Bounds without integrals for a well between two plateaus

(a) A particle on the line has H = −d²/dx² + V with V = 4 tanh⁴x − (1/4) tanh³x (ħ²/2m = 1). E₀ is its lowest energy. Enclose E₀ between the extremes of local energies.
(b) As in (a), with V = 8 tanh⁴x − (1/4) tanh³x.
(c) As in (a), with V = 60 tanh⁴x − (1/4) tanh³x.

Bounds are rounded outwards (lower ones down, upper ones up). Gaps and percentages come from the rounded numbers as printed.

(a) Put t = tanh x ∈ (−1, 1), so that t′ = 1 − t² and V = 4t⁴ − t³/4, which tends to 17/4 on the left and 15/4 on the right.

The positive function φ = exp(−∫W dx) has the local energy U = Hφ/φ = V + W′ − W². Barta's inequality gives E₀ ≥ inf U. If φ has finite energy, its energy is an average of U, so E₀ ≤ sup U too.

With W = bt³ + at, U = −b²t⁶ + (−2ab − 3b + 4)t⁴ − t³/4 + (−a² − a + 3b)t² + a, and inf U is largest near a = 1.01 and b = 0.651. For W = 5t³/8 + 41t/40,
  W′ = −15t⁴/8 + 17t²/20 + 41/40 and W² = 25t⁶/64 + 41t⁴/32 + 1681t²/1600
  U = −25t⁶/64 + 27t⁴/32 − t³/4 − 321t²/1600 + 41/40
  U − 49/50 = (t − 3/5)²[(t + 1/3)²[(1 − t)(25t/64 + 115/192) + 1/192] + (49t/1080 + 428/7425)] + (9/275)(t − 1/20)² ≥ 0
so E₀ ≥ 49/50 = 0.98.

The same form can make sup U small instead. For W = 7t³/10 + 11t/10,
  W′ = −21t⁴/10 + t² + 11/10 and W² = 49t⁶/100 + 77t⁴/50 + 121t²/100
  U = −49t⁶/100 + 9t⁴/25 − t³/4 − 21t²/100 + 11/10
  28/25 − U = (t + 3/4)²[(49/100)t²(t − 3/4)² + (153/800)(t − 59/612)² + 719/783360] + (171t/10240 + 7571/409600) ≥ 0
so E₀ ≤ 28/25 = 1.12. Here W runs from −9/5 to 9/5, so φ decays at both ends.

So 0.980 ≤ E₀ ≤ 1.120, a gap of 13% of the zero-point energy. Numerically (uncertified) E₀ ≈ 1.0505. On the same scale the lower bound misses it by 6.7%, and the upper by 6.6%.

(b) Put t = tanh x ∈ (−1, 1), so that t′ = 1 − t² and V = 8t⁴ − t³/4, which tends to 33/4 on the left and 31/4 on the right.

With W = at, U = 8t⁴ − t³/4 − (a² + a)t² + a, and inf U is largest near a = 1.51. For W = 3t/2,
  W′ = 3/2 − 3t²/2 and W² = 9t²/4
  U = 8t⁴ − t³/4 − 15t²/4 + 3/2
  U − 65/64 = 8t⁴ − t³/4 − 15t²/4 + 31/64 = (t − 1/2)²[8(t + 31/64)² + 31/512] + t²/16 ≥ 0
so E₀ ≥ 65/64 > 1.015.

The same form can make sup U small instead. For W = 5t/2,
  W′ = 5/2 − 5t²/2 and W² = 25t²/4
  U = 8t⁴ − t³/4 − 35t²/4 + 5/2
  5/2 − U = −8t⁴ + t³/4 + 35t²/4 = t²(t + 1)(33/4 − 8t) + t²/2 ≥ 0
so E₀ ≤ 5/2 = 2.5. Here W runs from −5/2 to 5/2, so φ decays at both ends.

With W = bt³ + at, U = −b²t⁶ + (−2ab − 3b + 8)t⁴ − t³/4 + (−a² − a + 3b)t² + a, and inf U is largest near a = 1.44 and b = 1.07. For W = 27t³/25 + 71t/50,
  W′ = −81t⁴/25 + 91t²/50 + 71/50 and W² = 729t⁶/625 + 1917t⁴/625 + 5041t²/2500
  U = −729t⁶/625 + 1058t⁴/625 − t³/4 − 491t²/2500 + 71/50
  U − 281/200 = (t − 1/3)²[(t + 1/4)²[(1 − t)(729t/625 + 1701/1250) + 1133/10000] + (4681/160000 − 23t/1200)] + (1/128)(t + 1/5)² + (3/2500 − 83t/135000) ≥ 0
so E₀ ≥ 281/200 = 1.405.

The same form can make sup U small instead. For W = 23t³/20 + 61t/40,
  W′ = −69t⁴/20 + 77t²/40 + 61/40 and W² = 529t⁶/400 + 1403t⁴/400 + 3721t²/1600
  U = −529t⁶/400 + 417t⁴/400 − t³/4 − 641t²/1600 + 61/40
  61/40 − U = t²(t + 2/3)²[(529/400)(t − 2/3)² + 479/3600] + t²(49t/675 + 3467/43200) ≥ 0
so E₀ ≤ 61/40 = 1.525. Here W runs from −107/40 to 107/40, so φ decays at both ends.

So 1.405 ≤ E₀ ≤ 1.525, a gap of 8.2% of the zero-point energy. Numerically (uncertified) E₀ ≈ 1.4716. On the same scale the lower bounds 1.015 and 1.405 miss it by 31% and 4.5%, and the upper bounds 2.500 and 1.525 by 70% and 3.6%.

(c) Put t = tanh x ∈ (−1, 1), so that t′ = 1 − t² and V = 60t⁴ − t³/4, which tends to 241/4 on the left and 239/4 on the right.

With W = at, U = 60t⁴ − t³/4 − (a² + a)t² + a, and inf U is largest near a = 3.43. For W = 3t,
  W′ = 3 − 3t² and W² = 9t²
  U = 60t⁴ − t³/4 − 12t² + 3
  U − 7/3 = 60t⁴ − t³/4 − 12t² + 2/3 = 60(t² − t/480 − 1/10)² + (1 − t)(t/3840 + 97/3840) + 53/1280 ≥ 0
so E₀ ≥ 7/3 > 2.333.

With W = bt³ + at, U = −b²t⁶ + (−2ab − 3b + 60)t⁴ − t³/4 + (−a² − a + 3b)t² + a, and inf U is largest near a = 3.45 and b = 4.06. For W = 4t³ + 7t/2,
  W′ = −12t⁴ + 17t²/2 + 7/2 and W² = 16t⁶ + 28t⁴ + 49t²/4
  U = −16t⁶ + 20t⁴ − t³/4 − 15t²/4 + 7/2
  U − 49/15 = −16t⁶ + 20t⁴ − t³/4 − 15t²/4 + 7/30 = (t + 1/3)²[(t − 1/3)²[16(t + 1)(1 − t) + 7/36] + (1/4)(t − 5/6)² + 473/45792] + (1715/15264)(t − 107/315)² ≥ 0
so E₀ ≥ 49/15 > 3.266.

The same form can make sup U small instead. For W = 29t³/6 + 53t/15,
  W′ = −29t⁴/2 + 329t²/30 + 53/15 and W² = 841t⁶/36 + 1537t⁴/45 + 2809t²/225
  U = −841t⁶/36 + 1021t⁴/90 − t³/4 − 683t²/450 + 53/15
  53/15 − U = 841t⁶/36 − 1021t⁴/90 + t³/4 + 683t²/450 = t²(t + 1/2)²[(841/36)(t − 1/2)² + 6517/28920] + (961/8676)t²(t + 69/620)² ≥ 0
so E₀ ≤ 53/15 < 3.534. Here W runs from −251/30 to 251/30, so φ decays at both ends.

So 3.266 ≤ E₀ ≤ 3.534, a gap of 7.7% of the zero-point energy. Numerically (uncertified) E₀ ≈ 3.4720. On the same scale the lower bounds 2.333 and 3.266 miss it by 33% and 5.9%, and the upper by 1.8%.